10 to 137 fermions held together by an exponential well

N identical fermions move in the three-dimensional continuum at zero total momentum, with H = Σpᵢ²/2m + Σv(rᵢⱼ) over all pairs and v(r) = −4 exp(−r). Units are ħ = m = 1. They have four spin states. Bound the bottom E of the spectrum when these hold 3 + 3 + 2 + 2, 5 + 5 + 5 + 5, 9 + 9 + 9 + 9 or 35 + 34 + 34 + 34 particles.

Bounds are rounded outwards (lower ones down, upper ones up), with each boson energy in the summary rounded up. Gaps come from the printed numbers.

Pairs. At zero total momentum H is the sum over pairs of ap² + v with a = 2/N (Hall–Post), so an even pair is above that operator's lowest even level, and an odd pair above its lowest odd one (0 if there is none). Even pairs outnumber odd ones by at most Σ(column − row) over the Young diagram whose columns are the spin populations.
Stars. H is also half the sum, over each choice of a central particle, of the others moving independently around it in ap² + v with a = 1/(N − 1) (Lévy-Leblond). They must fill its levels by Pauli's rule. Let Fₙ be the sum of the lowest n states; labels such as 1p count the levels within a partial wave. A spin state with n particles then contributes [(N − n)Fₙ + nFₙ₋₁]/2.
Upper bounds come from determinants of oscillator orbitals, the lowest being exp(−r²/2s), filled in the order x, y, z, xx, xy, xz, yy, …. With Q quanta, their internal kinetic energy is (Q + (3/2)(N − 1))/2s, and their potential energy is a sum of Talmi integrals Iₖ, the means of v in the densities r²ᵏ exp(−r²/2s). As v is concave in r², any tangent α + λr² lies above it, and that solvable problem bounds E from the same side (envelope theory).

N = 3 + 3 + 2 + 2. At a = 1/5 the even and odd levels are at least −1.325 and −0.543. The diagram gives 5, so at least 20 of the 45 pairs are odd, and E ≥ 25 × (−1.325) + 20 × (−0.543) ≥ −43.99. At a = 1/9 the lowest states are at or above −1.691 (1s) and −0.942 (1p ×3), so E ≥ 7 F₃ + 11 F₂ + 2 F₁ = 7 × (−3.575) + 11 × (−2.633) + 2 × (−1.691) ≥ −57.37. The determinant has Q = 6 and ⟨H⟩ = 9.75/s + (87/4)I₀ + (33/2)I₁ + (27/4)I₂. At s = 0.322, I₀, I₁, … ≈ −1.7322, −1.2861, −1.0120, so ⟨H⟩ ≈ 30.280 − 65.727 and E ≤ −35.44. The tangent at r = 1.13 has α ≈ −2.022 and λ ≈ 0.5717, so E ≤ 45α + 19.5√(20λ) ≤ −25.05.

N = 5 + 5 + 5 + 5. At a = 1/10 the even and odd levels are at least −1.754 and −1.014. The diagram gives −10, so at least 100 of the 190 pairs are odd, and E ≥ 90 × (−1.754) + 100 × (−1.014) ≥ −259.3. At a = 1/19 the lowest states are at or above −2.112 (1s), −1.444 (1p ×3) and −1.105 (2s), so E ≥ 30 F₅ + 10 F₄ = 30 × (−7.549) + 10 × (−6.444) ≥ −291.0. The determinant has Q = 20 and ⟨H⟩ = 24.25/s + (2067/32)I₀ + (639/8)I₁ + (421/16)I₂ + (75/8)I₃ + (315/32)I₄. At s = 0.189, I₀, I₁, … ≈ −2.082, −1.656, −1.378, −1.176, −1.022, so ⟨H⟩ ≈ 128.3 − 324.1 and E ≤ −195.8. The tangent at r = 0.942 has α ≈ −2.294 and λ ≈ 0.8277, so E ≤ 190α + 48.5√(40λ) ≤ −156.7.

N = 9 + 9 + 9 + 9. At a = 1/18 the even and odd levels are at least −2.083 and −1.409. The diagram gives −90, so at least 360 of the 630 pairs are odd, and E ≥ 270 × (−2.083) + 360 × (−1.409) ≥ −1070. At a = 1/35 the lowest states are at or above −2.413 (1s), −1.823 (1p ×3), −1.497 (2s) and −1.367 (1d ×5), so E ≥ 54 F₉ + 18 F₈ = 54 × (−14.847) + 18 × (−13.480) ≥ −1045. The determinant has Q = 52 and ⟨H⟩ = 52.25/s + (309/2)I₀ + 251I₁ + (103/2)I₂ + 110I₃ + 63I₄. At s = 0.124, I₀, I₁, … ≈ −2.3430, −1.9456, −1.6759, −1.4744, −1.3156, so ⟨H⟩ ≈ 421.4 − 1181.7 and E ≤ −760. The tangent at r = 0.827 has α ≈ −2.473 and λ ≈ 1.058, so E ≤ 630α + 104.5√(72λ) ≤ −645.

N = 35 + 34 + 34 + 34. At a = 2/137 the even and odd levels are at least −2.697 and −2.194. The diagram gives −2074, so at least 5695 of the 9316 pairs are odd, and E ≥ 3621 × (−2.697) + 5695 × (−2.194) ≥ −22261. At a = 1/136 the lowest states are at or above −2.942 (1s), −2.521 (1p ×3), −2.261 (2s), −2.178 (1d ×5), −1.974 (2p ×3), −1.886 (1f ×7), −1.774 (3s), −1.719 (2d ×5) and −1.631 (1g ×9), so E ≥ 51 F₃₅ + 172 F₃₄ + 51 F₃₃ = 51 × (−67.828) + 172 × (−66.197) + 51 × (−64.566) ≥ −18138. The determinant has Q = 408 and ⟨H⟩ = 306/s + ⟨V⟩. At s = 0.052, ⟨H⟩ ≈ 5885 − 20256 and E ≤ −14371. The tangent at r = 0.659 has α ≈ −2.7514 and λ ≈ 1.5702, so E ≤ 9316α + 612√(274λ) ≤ −12937.

Summary. The first bound puts every pair in the even level. The gap is between the best lower bound and the upper one, relative to the size of the lower bound.
N | no Pauli rule | parity | stars | upper bound | gap
3 + 3 + 2 + 2 | −59.63 | −43.99 | −57.37 | −35.44 | 19% (parity)
5 + 5 + 5 + 5 | −333.3 | −259.3 | −291.0 | −195.8 | 24% (parity)
9 + 9 + 9 + 9 | −1313 | −1070 | −1045 | −760 | 27% (stars)
35 + 34 + 34 + 34 | −25126 | −22261 | −18138 | −14371 | 21% (stars)
Subtracting the energy of a Gaussian state of as many bosons proves that antisymmetry costs at least −43.99 + 58.63 = 14.64 for N = 10, −259.3 + 330.2 = 70.9 for N = 20, −1045 + 1305 = 260 for N = 36 and −18138 + 25066 = 6928 for N = 137.